Rydberg blockade on a 20-site patch of the square lattice, at detuning Δ = 0

20 atoms sit on a square grid of spacing 1 (dots are empty):
  .  .  1  2  .  .
  .  .  3  4  .  .
  5  6  7  8  9 10
 11 12 13 14 15 16
  .  . 17 18  .  .
  .  . 19 20  .  .
A radius of 2.1 blockades 66 pairs. No such pair may be doubly excited. In units of half the Rabi frequency, H = −Σ σˣᵢ − Δk on the allowed configurations, where k counts excited atoms and Δ = 0. Bound the lowest energy E₀.

Bounds, including those on Hψ/ψ, ⟨k⟩ and the cliques' levels, are rounded outwards (lower ones down, upper ones up). Widths come from the printed bounds.

Keeping the blockade only inside the cliques {1,2,3,4}, {5,6,11,12}, {7,8,13,14}, {9,10,15,16}, {17,18,19,20} enlarges the space, which can only lower the energy. Each clique is then a superatom whose drive grows as √size, with lowest level −√4 = −2, so E₀ ≥ −5×2 = −10.

Off-diagonal elements are ≤ 0, so E₀ ≥ min Hψ/ψ for any ψ > 0 (Barta). The N(k) configurations with k excitations leave at most F(k) atoms free to be excited. Take ψ = 0.5ᵏ. Then Hψ/ψ (last column) is lowest for an excited set that leaves the most free:
k | N | such a set | its free atoms | F | −k/0.5 − 0.5F ≥
0 | 1 | {} | {1…20} | 20 | −10
1 | 20 | {1} | {5,6,8…20} | 15 | −9.5
2 | 124 | {1,5} | {8,9,10,13…20} | 11 | −9.5
3 | 308 | {1,5,10} | {13,14,17,18,19,20} | 6 | −9
4 | 282 | {1,5,8,16} | {17,19,20} | 3 | −9.5
5 | 32 | {1,5,8,16,17} | {} | 0 | −10
So this ψ gives E₀ ≥ −10.00. From above, ψ = 0.45ᵏ weights the rows by N×0.2025ᵏ ≈ 1, 4.05, 5.08, 2.56, 0.474, 0.0109. The unrounded weights give ⟨k⟩ ≥ 1.809, so E₀ ≤ −(2/0.45)⟨k⟩ ≤ −8.04.

Now let ψ be any function of k. Barta gives E₀ ≥ −9.39 if every ratio r(k) = ψ(k+1)/ψ(k) has F(k)r(k) ≤ 9.39 − k/r(k−1). Rounding each down:
  r(0) = 9.39/20 → 0.469
  r(1) = (9.39 − 1/0.469)/15 → 0.483
  r(2) = (9.39 − 2/0.483)/11 → 0.477
  r(3) = (9.39 − 3/0.477)/6 → 0.516
  r(4) = (9.39 − 4/0.516)/3 → 0.546
and finally 9.39 − 5/0.546 ≈ 0.23 ≥ 0. This is a tridiagonal eigenproblem with squared off-diagonals (k+1)F(k) = 20, 30, 33, 24, 15. Rayleigh's upper bound replaces F(k) by its mean (k+1)N(k+1)/N(k), giving 20, 2²×124/20 ≈ 24.8, 3²×308/124 ≈ 22.4, 4²×282/308 ≈ 14.6, 5²×32/282 ≈ 2.84.

Or each excited atom brings its own factor:
atoms | neighbours | factor | true occupation ≈
1, 2, 5, 10, 11, 16, 19, 20 | 1: {2,3,4,7} | 0.58 | 0.15
3, 4, 6, 9, 12, 15, 17, 18 | 3: {1,2,4,6,7,8,13} | 0.41 | 0.07
7, 8, 13, 14 | 7: {1,3,4,5,6,8,9,12,13,14,17} | 0.47 | 0.04
Of the 767 configurations, none is worse than the first of these three:
  none excited, all free: −8×0.58 − 8×0.41 − 4×0.47 ≥ −9.800
  {4,6,15,17} excited, none free: −4/0.41 ≥ −9.757
  {1,5,8,16,17} excited, none free: −3/0.58 − 1/0.47 − 1/0.41 ≥ −9.740
So E₀ ≥ −9.800, against −10.00 with one factor.

Barta's and Rayleigh's bounds, each optimized separately, with parameters counted after symmetry and widths relative to the 8.2502 that driving provably gains:
  ψ(k), from the two tridiagonal eigenvalues (5 parameters): [−9.3804, −8.0653], 16%
  a factor per excited atom (3 parameters): [−9.7705, −8.2195], 19%
  × a function of k (7 parameters): [−8.9571, −8.2255], 8.9%
  × a factor per free atom (10 parameters): [−8.3643, −8.2491], 1.4%
  × pair factors at distance 2 in the blockade graph (21 parameters): [−8.3195, −8.2495], 0.85%
  eigenvector (all 767 configurations): [−8.2503, −8.2502]

Eigenvectors also give E₀ ≥ −7.7812 at Δ = −0.25 and −8.7558 at 0.25. By concavity in Δ, the ground state's ⟨k⟩ lies between 4(8.2502 − 7.7812) = 1.876 and 4(8.7558 − 8.2502) = 2.0224.